Euler–Rayleigh sums for a finite-range well in five dimensions

A particle in five dimensions has H = p² − λv, with ħ = 1, v = r(1 − r) for r < 1 and v = 0 beyond. Enclose the coupling λ₁ above which it has a negative level with angular momentum ℓ = 1. Also bound the next such coupling λ₂ with the same symmetry.

Bounds are rounded outwards (lower ones down, upper ones up). Gaps and percentages come from the rounded numbers as printed.

Writing ψ = rYf(r), with Y a spherical harmonic, makes f a radial function in 7 dimensions, with ∇²f = f″ + 6f′/r and weight r⁶. At zero energy f ∝ 1/r⁵ outside, so f′(1) = −5f(1). The regular solution of −∇²f = λvf is Σ(−λ)ᵏfₖ, with f₀ = 1, and each rⁿ in vfₖ puts rⁿ⁺²/((n + 2)(n + 7)) into fₖ₊₁. With cₖ = fₖ(1) + fₖ′(1)/5, Σ(−λ)ᵏcₖ is entire of order ½ and equals Π(1 − λ/λⱼ). Newton's identities give sₖ = Σλⱼ⁻ᵏ, and sₖ^(−1/k) < λ₁ < sₖ₋₁/sₖ.

Order 1:
  f₁ = r³/24 − r⁴/36
  c₁ = 1/15 − 1/20 = 1/60
  s₁ = c₁ = 1/60
so λ₁ ≥ 60.

Order 2:
  f₂ = r⁶/1584 − 5r⁷/6048 + r⁸/3744
  c₂ = 1/720 − 1/504 + 1/1440 = 1/10080
  s₂ = c₁s₁ − 2c₂ = 1/3600 − 1/5040 = 1/12600
so λ₁ ≥ 112.2 and λ₁ ≤ 210.

Order 3:
  f₃ = r⁹/199584 − 97r¹⁰/9979200 + 43r¹¹/6918912 − r¹²/763776
  c₃ = 1/71280 − 97/3326400 + 43/2162160 − 1/224640 = 79/259459200
  s₃ = c₁s₂ − c₂s₁ + 3c₃ = 1/756000 − 1/604800 + 79/86486400 = 1/1716000
so λ₁ ≥ 119.7 and λ₁ ≤ 136.2.

So 119.7 ≤ λ₁ ≤ 136.2, a gap of 14% of λ₁ itself. Numerically (uncertified) λ₁ ≈ 121.69. On the same scale the lower bounds 60.0, 112.2 and 119.7 miss it by 51%, 7.8% and 1.6%, and the upper bounds 210.0 and 136.2 by 73% and 12%.

Removing the first term from s₂, which works best, gives λ₂ ≥ (1/12600 − 1/136.2²)^(−1/2) ≥ 198.1, against about 346.9 (uncertified).